C₂¹¹⁺ at a bond length of 0.6, lowest πu state: bounding the mean distance from a nucleus from both sides by a moment bootstrap

An electron moves around two fixed nuclei on the z axis: A, of charge 6, at z = −0.3, and B, of charge 6, at z = 0.3. Its distances are a from A and b from B. E is the lowest level with angular momentum 1 about the z axis. In atomic units, without the constant Coulomb energy between A and B,
  H = −∇²/2 + V, with V = −6/a − 6/b.
Take it as known from a trial state that E ≤ −13.11378. The trial state's other means are not bounds, however. The task is to bound the mean distance from a nucleus in the exact state, without a basis set.

The configurations are |a − b| ≤ 0.6 ≤ a + b. Let c = (a² + b² − 0.36)/(2ab), the cosine of the angle between the directions to A and B. The lowest state is unique and has no nodes beyond those that its symmetry forces, so it is χ times a function of a and b that is symmetric in a and b, where χ = x + iy. As ∇²χ = 0, ∇²(χf) = χΔf, where Δf = ∇²f + 2∇χ·∇f/χ. Then
  |∇a|² = 1, |∇b|² = 1, ∇a·∇b = c, Δa = 4/a, Δb = 4/b.
The quantity to bound is the mean of O = a/2 + b/2. In the trial state, which comes from a large variational calculation, this mean is about 0.6569 (computed).

Let ψ be the lowest state, ⟨X⟩ the mean of X with weight |ψ|², and g = ∇ ln(ψ/χ). For any function f, ⟨f(H − E)⟩ = 0, which after integrating by parts reads
  ⟨f|g|²/2 + f(V − E) − Δf/4⟩ = 0.
For any vector field Y, integrating by parts gives
  ⟨Y·g + div Y/2⟩ = 0,
where div includes the weight |χ|², so that div(h∇v) = ∇h·∇v + hΔv. Here Y and ∇f must stay bounded near the charges, have no jumps, and grow at most like a power, so that no boundary term is left. The bootstrap keeps a few of these identities, forgets that they come from a wave function, and allows any probability distribution of the configuration and of g that satisfies them. The bound is the most extreme mean of any allowed distribution. An identity that this distribution already satisfies can't improve it alone. One that it violates may not either, if other distributions tie with it. To prove a bound, add the identities with multipliers, so that f and Y become sums. Completing the square in g gives
  ⟨f(V − E) − Δf/4 + div Y/2 − |Y|²/(2f)⟩ ≤ 0, provided that f ≥ 0.
As f ≥ 0, this stays true with E raised to −13.11378. Call the function in these brackets U. Then if O + U ≥ C everywhere, ⟨O⟩ ≥ C, and if O − U ≤ C everywhere, ⟨O⟩ ≤ C. “Proved” means that this was verified rigorously for all configurations by Bernstein subdivision. Proved bounds are rounded outwards. Limits are for ε → 0⁺, and a vanishing probability can still add to a mean that is large there. The distributions are rounded, so they meet even the kept identities only to within about 3% of their terms.

Each round scans a list of 16 simple identities for single additions, taking each f with its matching Y. It also looks for groups, by adding all the identities up to some degree and, if they gain, dropping the least useful in turn. It sets aside additions that gain too little, are numerically doubtful, or would bring more than 6 new identities or 14 in all. Of the rest it keeps the one with the largest estimate of ln(old gap/new gap)/(n + 1), even if another has a better bound. Here n is the number of identities added, and the gap is to the trial state's mean of O. Any other additions shown are picked afterwards, and only if their bounds are worse and don't nearly tie. The tests on the distributions also come afterwards, and play no part in the choice.

First the lower bound. Start with (1) and (2):
  (1) f = 1: ⟨|g|²⟩/2 − 6⟨1/a⟩ − 6⟨1/b⟩ − E = 0.
  (2) Y = ∇a + ∇b: ⟨∇a·g⟩ + ⟨∇b·g⟩ + 2⟨1/a⟩ + 2⟨1/b⟩ = 0.
With f = 0.004 and Y = 0.02∇a + 0.02∇b, ⟨O⟩ ≥ 0.42 is proved.

Round 1. Some of the candidate identities:
  (3) f = a + b: ⟨(a + b)|g|²⟩/2 − ⟨1/a⟩ − ⟨1/b⟩ − 12 − 6⟨a/b⟩ − 6⟨b/a⟩ − E⟨a + b⟩ = 0.
  (4) f = ab: ⟨ab|g|²⟩/2 − ⟨a/b⟩ − ⟨b/a⟩ − 6⟨a⟩ − 6⟨b⟩ − ⟨c⟩/2 − E⟨ab⟩ = 0.
  (5) Y = ab∇a + ab∇b: ⟨ab∇a·g⟩ + ⟨ab∇b·g⟩ + ⟨a(5 + c)⟩/2 + ⟨b(5 + c)⟩/2 = 0.
  (6) f = a² + b²: ⟨(a² + b²)|g|²⟩/2 − 5 − 6⟨a²/b⟩ − 6⟨a⟩ − 6⟨b²/a⟩ − 6⟨b⟩ − E⟨a² + b²⟩ = 0.
  (7) Y = a²∇b + b²∇a: ⟨b²∇a·g⟩ + ⟨a²∇b·g⟩ + 2⟨a²/b⟩ + 2⟨b²/a⟩ + ⟨ac⟩ + ⟨bc⟩ = 0.
  (8) Y = a²∇a + b²∇b: ⟨a²∇a·g⟩ + ⟨b²∇b·g⟩ + 3⟨a⟩ + 3⟨b⟩ = 0.
  (9) Y = a∇b + b∇a: ⟨b∇a·g⟩ + ⟨a∇b·g⟩ + 2⟨a/b⟩ + 2⟨b/a⟩ + ⟨c⟩ = 0.
Adding identities to those kept so far would give (computed):
  (4) and (5): no gain (meaning under about 1% of what is left to gain)
  (6), (7) and (8): ⟨O⟩ ≥ 0.533
  (3) and (9): ⟨O⟩ ≥ 0.560
Keep (3) and (9). Leaving one of them out would give, for example (computed):
  (3) alone: no gain
With f = 0.0507 + 0.025a + 0.025b and Y = (0.12 + 0.2b)∇a + (0.12 + 0.2a)∇b, ⟨O⟩ ≥ 0.559 is proved.
The allowed distribution with the smallest ⟨O⟩ is about this one (computed), which no wave function has:
  probability 0.61 at a = 0.98, b = 0.38 (on the axis, on the side of B), with g = −2.31∇a − 3.73∇b
  probability 0.39 at a = 0.36, b = 0.36 (in the midplane), with g = −2.79∇a − 2.79∇b
  probability 0.0055ε at a = 1/ε + 0.6, b = 1/ε (far away, on the axis, on the side of B), with g = −4∇a − 4∇b

Round 2. Some of the candidate identities, tested on this distribution with E = −13.11378:
  (10) Y = a∇a + b∇b: ⟨a∇a·g⟩ + ⟨b∇b·g⟩ + 5 = 0.
    Here the left side is −3.89 − 1.68 + 5.00 ≈ −0.57.
  (6) as above.
    Here the left side tends to +∞.
  (8) as above.
    Here the left side tends to −∞.
  (7) as above.
    Here the left side tends to −∞.
  (4) as above.
    Here the left side tends to +∞.
  (5) as above.
    Here the left side tends to −∞.
Adding identities to those kept so far would give (computed):
  (10): ⟨O⟩ ≥ 0.582
  (6), (7) and (8): ⟨O⟩ ≥ 0.614
  (4) and (5): no gain
Keep (6), (7) and (8). Leaving one of them out would give, for example (computed):
  (6) and (8) alone: ⟨O⟩ ≥ 0.600
  (6) and (7) alone: ⟨O⟩ ≥ 0.600
With f = 0.1551 + 0.0055a + 0.0055b + 0.004a² + 0.004b² and Y = (0.323 + 0.2b − 0.13a² + 0.11b²)∇a + (0.323 + 0.2a + 0.11a² − 0.13b²)∇b, ⟨O⟩ ≥ 0.612 is proved.
The allowed distribution with the smallest ⟨O⟩ is about this one (computed), which no wave function has:
  probability 0.542 at a = 0.622, b = 0.282 (on the side of B), with g = −2.09∇a − 2.96∇b
  probability 0.36 at a = 0.86, b = 0.86 (in the midplane), with g = −2.82∇a − 2.82∇b
  probability 0.098 at a = 0.615, b = 0.615 (in the midplane), with g = −2.66∇a − 2.66∇b
  probability 0.0023ε² at a = 1/ε + 0.6, b = 1/ε (far away, on the axis, on the side of B), with g = 2.5∇a + 2.5∇b

Round 3. Some of the candidate identities, tested on this distribution with E = −13.11378:
  (5) as above.
    Here the left side is −1.74 − 1.80 + 1.95 + 1.46 ≈ −0.13.
  (10) as above.
    Here the left side is −2.79 − 2.33 + 5.00 ≈ −0.12.
  (11) f = a²b + ab²: ⟨(a²b + ab²)|g|²⟩/2 − ⟨a²/b⟩ − 5⟨a⟩/2 − ⟨b²/a⟩ − 5⟨b⟩/2 − 6⟨a²⟩ − 12⟨ab⟩ − ⟨ac⟩ − 6⟨b²⟩ − ⟨bc⟩ − E⟨a²b + ab²⟩ = 0.
    Here the left side tends to +∞.
  (12) Y = a²b∇b + ab²∇a: ⟨ab²∇a·g⟩ + ⟨a²b∇b·g⟩ + 5⟨a²⟩/2 + 5⟨b²⟩/2 + 2⟨abc⟩ = 0.
    Here the left side tends to +∞.
  (13) Y = a²b∇a + ab²∇b: ⟨a²b∇a·g⟩ + ⟨ab²∇b·g⟩ + 6⟨ab⟩ + ⟨a²c⟩/2 + ⟨b²c⟩/2 = 0.
    Here the left side tends to +∞.
Adding identities to those kept so far would give (computed):
  (5): ⟨O⟩ ≥ 0.623
  (10): ⟨O⟩ ≥ 0.641
  (11), (12) and (13): ⟨O⟩ ≥ 0.625
Keep (10). With f = 0.33302 − 0.144a − 0.144b + 0.032a² + 0.032b² and Y = (0.64 − 0.6a + 0.23b + 0.17a² − 0.14b²)∇a + (0.64 + 0.23a − 0.6b − 0.14a² + 0.17b²)∇b, ⟨O⟩ ≥ 0.6402 is proved.
The allowed distribution with the smallest ⟨O⟩ is about this one (computed), which no wave function has:
  probability 0.59 at a = 0.621, b = 0.333 (on the side of B), with g = −1.86∇a − 2.59∇b
  probability 0.29 at a = 1.03, b = 0.69 (on the side of B), with g = −2.19∇a − 2.94∇b
  probability 0.12 at a = 0.9, b = 0.9 (in the midplane), with g = −2.64∇a − 2.64∇b

Round 4. Some of the candidate identities, tested on this distribution with E = −13.11378:
  (11) as above.
    Here the left side is 7.22 − 1.24 − 1.93 − 0.35 − 1.26 − 3.79 − 5.10 − 0.45 − 1.80 − 0.31 + 8.47 ≈ −0.54.
  (12) as above.
    Here the left side is −1.18 − 1.66 + 1.58 + 0.75 + 0.57 ≈ 0.06.
  (13) as above.
    Here the left side is −1.60 − 1.22 + 2.55 + 0.20 + 0.11 ≈ 0.04.
  (4) as above.
    Here the left side is 4.50 − 1.65 − 0.63 − 4.64 − 3.03 − 0.26 + 5.58 ≈ −0.13.
  (5) as above.
    Here the left side is −1.74 − 1.83 + 2.16 + 1.42 ≈ 0.01.
  (14) f = a³ + b³: ⟨(a³ + b³)|g|²⟩/2 − 9⟨a⟩/2 − 9⟨b⟩/2 − 6⟨a³/b⟩ − 6⟨a²⟩ − 6⟨b³/a⟩ − 6⟨b²⟩ − E⟨a³ + b³⟩ = 0.
    Here the left side is 8.22 − 3.48 − 2.27 − 5.88 − 3.79 − 1.35 − 1.80 + 9.84 ≈ −0.51.
  (15) Y = a³∇a + b³∇b: ⟨a³∇a·g⟩ + ⟨b³∇b·g⟩ + 7⟨a²⟩/2 + 7⟨b²⟩/2 = 0.
    Here the left side is −2.26 − 0.93 + 2.21 + 1.05 ≈ 0.07.
  (16) Y = a³∇b + b³∇a: ⟨b³∇a·g⟩ + ⟨a³∇b·g⟩ + 2⟨a³/b⟩ + 2⟨b³/a⟩ + 3⟨a²c⟩/2 + 3⟨b²c⟩/2 = 0.
    Here the left side is −0.91 − 2.37 + 1.96 + 0.45 + 0.61 + 0.32 ≈ 0.06.
Adding identities to those kept so far would give (computed):
  (11), (12) and (13): ⟨O⟩ ≥ 0.6430
  (4), (5), (11), (12), (14) and (15): ⟨O⟩ ≥ 0.6516
  (14), (15) and (16): ⟨O⟩ ≥ 0.6436
  (4) and (5): ⟨O⟩ ≥ 0.6432
  (5): no gain
Keep (4), (5), (11), (12), (14) and (15). Leaving one of them out would give, for example (computed):
  (4), (5), (12), (14) and (15) alone: ⟨O⟩ ≥ 0.6498
  (4), (5), (11), (14) and (15) alone: ⟨O⟩ ≥ 0.6481
With f = 0.31052 + 0.21594a + 0.21594b − 0.2056a² − 0.32ab − 0.2056b² + 0.06a³ + 0.06a²b + 0.06ab² + 0.06b³ and Y = (0.6999 + 0.15a + 0.93b − 0.53a² − ab − 0.25b² + 0.25a³ + 0.36ab²)∇a + (0.6999 + 0.93a + 0.15b − 0.25a² − ab − 0.53b² + 0.36a²b + 0.25b³)∇b, ⟨O⟩ ≥ 0.6513 is proved.

Now the upper bound. Start with (1) and (2).
No bound is found with these alone, so the search first adds (3) and (9).
With f = −0.0045 + 0.085a + 0.085b and Y = (0.04 + 0.3b)∇a + (0.04 + 0.3a)∇b, ⟨O⟩ ≤ 0.688 is proved.
The allowed distribution with the largest ⟨O⟩ is about this one (computed), which no wave function has:
  probability 0.56 at a = 1.19, b = 0.59 (on the axis, on the side of B), with g = −1.48∇a − 2.7∇b
  probability 0.44 at a = 0.43, b = 0.43 (in the midplane), with g = −2.46∇a − 2.46∇b

Round 1. Some of the candidate identities, tested on this distribution with E = −13.11378:
  (6) as above.
    Here the left side is 9.6 − 5.0 − 9.2 − 5.1 − 2.1 − 3.1 + 15.1 ≈ 0.2.
  (7) as above.
    Here the left side is −1.02 − 3.52 + 3.07 + 0.71 + 0.67 + 0.34 ≈ 0.25.
  (8) as above.
    Here the left side is −3.52 − 1.02 + 2.57 + 1.56 ≈ −0.41.
  (10) as above.
    Here the left side is −3.26 − 1.86 + 5.00 ≈ −0.12.
  (14) as above.
    Here the left side is 9.7 − 3.9 − 2.3 − 10.1 − 5.2 − 1.1 − 1.7 + 14.8 ≈ 0.2.
  (16) as above.
    Here the left side is −0.57 − 4.03 + 3.36 + 0.36 + 1.19 + 0.30 ≈ 0.61.
  (15) as above.
    Here the left side is −4.03 − 0.57 + 3.06 + 0.97 ≈ −0.57.
  (4) as above.
    Here the left side is 3.94 − 1.57 − 0.72 − 5.13 − 3.12 − 0.29 + 6.22 ≈ −0.67.
  (5) as above.
    Here the left side is −1.85 − 1.85 + 2.47 + 1.47 ≈ 0.24.
Adding identities to those kept so far would give (computed):
  (6), (7) and (8): ⟨O⟩ ≤ 0.6610
  (10): ⟨O⟩ ≤ 0.6794
  (14), (15) and (16): ⟨O⟩ ≤ 0.6636
  (4) and (5): no gain
Keep (6), (7) and (8). Leaving one of them out would give, for example (computed):
  (6) and (8) alone: ⟨O⟩ ≤ 0.6835
  (6) and (7) alone: ⟨O⟩ ≤ 0.6614
With f = 0.078 + 0.0488a + 0.0488b + 0.0465a² + 0.0465b² and Y = (0.189 + 0.226b + 0.015a² + 0.2b²)∇a + (0.189 + 0.226a + 0.2a² + 0.015b²)∇b, ⟨O⟩ ≤ 0.6612 is proved.
The allowed distribution with the largest ⟨O⟩ is about this one (computed), which no wave function has:
  probability 0.625 at a = 0.605, b = 0.391 (on the side of B), with g = −2.08∇a − 2.66∇b
  probability 0.37 at a = 1.13, b = 0.74 (on the side of B), with g = −1.91∇a − 2.79∇b
  probability 0.005 at a = 0.57, b = 0.03 (between A and B, on the side of B), with g = −1.64∇a − 3.13∇b

Round 2. Some of the candidate identities, tested on this distribution with E = −13.11378:
  (14) as above.
    Here the left side is 8.4 − 3.6 − 2.3 − 6.6 − 4.2 − 1.2 − 1.8 + 11.3 ≈ 0.0.
  (16) as above.
    Here the left side is −0.76 − 2.85 + 2.21 + 0.39 + 0.73 + 0.31 ≈ 0.03.
  (15) as above.
    Here the left side is −2.73 − 0.79 + 2.46 + 1.04 ≈ −0.02.
  (10) as above.
    Here the left side is −2.94 − 2.04 + 5.00 ≈ 0.02.
  (4) as above.
    Here the left side is 4.33 − 1.63 − 0.65 − 4.79 − 3.11 − 0.26 + 6.00 ≈ −0.11.
  (5) as above.
    Here the left side is −1.79 − 1.88 + 2.24 + 1.46 ≈ 0.03.
Adding identities to those kept so far would give (computed):
  (10): ⟨O⟩ ≤ 0.6609
  (14), (15) and (16): ⟨O⟩ ≤ 0.6577
  (4) and (5): ⟨O⟩ ≤ 0.6588
  (5): ⟨O⟩ ≤ 0.6588
Keep (14), (15) and (16). Leaving one of them out would give, for example (computed):
  (14) and (16) alone: ⟨O⟩ ≤ 0.6582
  (14) and (15) alone: no gain
With f = 0.004993 + 0.03661a + 0.03661b + 0.04234a² + 0.04234b² + 0.0123a³ + 0.0123b³ and Y = (0.03259 + 0.115b + 0.144a² + 0.09b² − 0.032a³ + 0.094b³)∇a + (0.03259 + 0.115a + 0.09a² + 0.144b² + 0.094a³ − 0.032b³)∇b, ⟨O⟩ ≤ 0.65773 is proved.
The allowed distribution with the largest ⟨O⟩ is about this one (computed), which no wave function has:
  probability 0.398 at a = 0.56, b = 0.32 (on the side of B), with g = −2.11∇a − 2.71∇b
  probability 0.27 at a = 1.02, b = 0.74 (on the side of B), with g = −2.07∇a − 2.64∇b
  probability 0.26 at a = 0.74, b = 0.74 (in the midplane), with g = −2.35∇a − 2.35∇b
  probability 0.055 at a = 0.83, b = 0.23 (on the axis, on the side of B), with g = −1.77∇a − 3.05∇b
  probability 0.017 at a = 1.8, b = 1.2 (on the axis, on the side of B), with g = −1.83∇a − 3.03∇b

Round 3. Some of the candidate identities, tested on this distribution with E = −13.11378:
  (11) as above.
    Here the left side is 7.41 − 1.17 − 1.92 − 0.43 − 1.38 − 3.85 − 5.58 − 0.46 − 2.15 − 0.34 + 9.88 ≈ 0.01.
  (12) as above.
    Here the left side is −1.33 − 1.80 + 1.60 + 0.90 + 0.64 ≈ 0.01.
  (10) as above.
    Here the left side is −2.85 − 2.17 + 5.00 ≈ −0.02.
  (13) as above.
    Here the left side is −1.75 − 1.36 + 2.79 + 0.22 + 0.12 ≈ 0.02.
  (5) as above.
    Here the left side is −1.83 − 1.89 + 2.15 + 1.55 ≈ −0.02.
Adding identities to those kept so far would give (computed):
  (10): ⟨O⟩ ≤ 0.65765
  (13): ⟨O⟩ ≤ 0.65764
  (11), (12) and (13): ⟨O⟩ ≤ 0.65728
  (5): ⟨O⟩ ≤ 0.65766
Keep (11), (12) and (13). Leaving one of them out would give, for example (computed):
  (11) and (12) alone: ⟨O⟩ ≤ 0.65731
  (11) and (13) alone: ⟨O⟩ ≤ 0.65736
With f = 0.00072 + 0.034928a + 0.034928b + 0.0301a² + 0.0301b² + 0.0116a³ + 0.0143a²b + 0.0143ab² + 0.0116b³ and Y = (0.02268 + 0.0955b + 0.102a² + 0.09b² − 0.02a³ + 0.02a²b + 0.07ab² + 0.06b³)∇a + (0.02268 + 0.0955a + 0.09a² + 0.102b² + 0.06a³ + 0.07a²b + 0.02ab² − 0.02b³)∇b, ⟨O⟩ ≤ 0.65729 is proved.
The allowed distribution with the largest ⟨O⟩ is about this one (computed), which no wave function has:
  probability 0.408 at a = 0.591, b = 0.46 (on the side of B), with g = −2.18∇a − 2.52∇b
  probability 0.39 at a = 0.923, b = 0.587 (on the side of B), with g = −2∇a − 2.73∇b
  probability 0.091 at a = 0.52, b = 0.19 (on the side of B), with g = −1.91∇a − 3.01∇b
  probability 0.085 at a = 1.3, b = 1.1 (on the side of B), with g = −2.26∇a − 2.63∇b
  probability 0.026 at a = 0.78, b = 0.18 (on the axis, on the side of B), with g = −1.63∇a − 3.14∇b

Round 4. Some of the candidate identities, tested on this distribution with E = −13.11378:
  (10) as above.
    Here the left side is −2.89 − 2.10 + 5.00 ≈ 0.01.
  (5) as above.
    Here the left side is −1.80 − 1.88 + 2.18 + 1.49 ≈ −0.01.
  (4) as above.
    Here the left side is 4.40 − 1.60 − 0.68 − 4.68 − 3.19 − 0.26 + 5.99 ≈ −0.02.
Adding identities to those kept so far would give (computed):
  (10): ⟨O⟩ ≤ 0.65717
  (5): ⟨O⟩ ≤ 0.65725
  (4) and (5): ⟨O⟩ ≤ 0.65721
Keep (10). With f = 0.004209 + 0.02087a + 0.02087b + 0.0389a² + 0.0389b² + 0.0114a³ + 0.0153a²b + 0.0153ab² + 0.0114b³ and Y = (0.0244 − 0.03a + 0.0685b + 0.144a² + 0.087b² − 0.035a³ + 0.035a²b + 0.06ab² + 0.076b³)∇a + (0.0244 + 0.0685a − 0.03b + 0.087a² + 0.144b² + 0.076a³ + 0.06a²b + 0.035ab² − 0.035b³)∇b, ⟨O⟩ ≤ 0.65718 is proved.

Together, 0.6513 ≤ ⟨O⟩ ≤ 0.65718.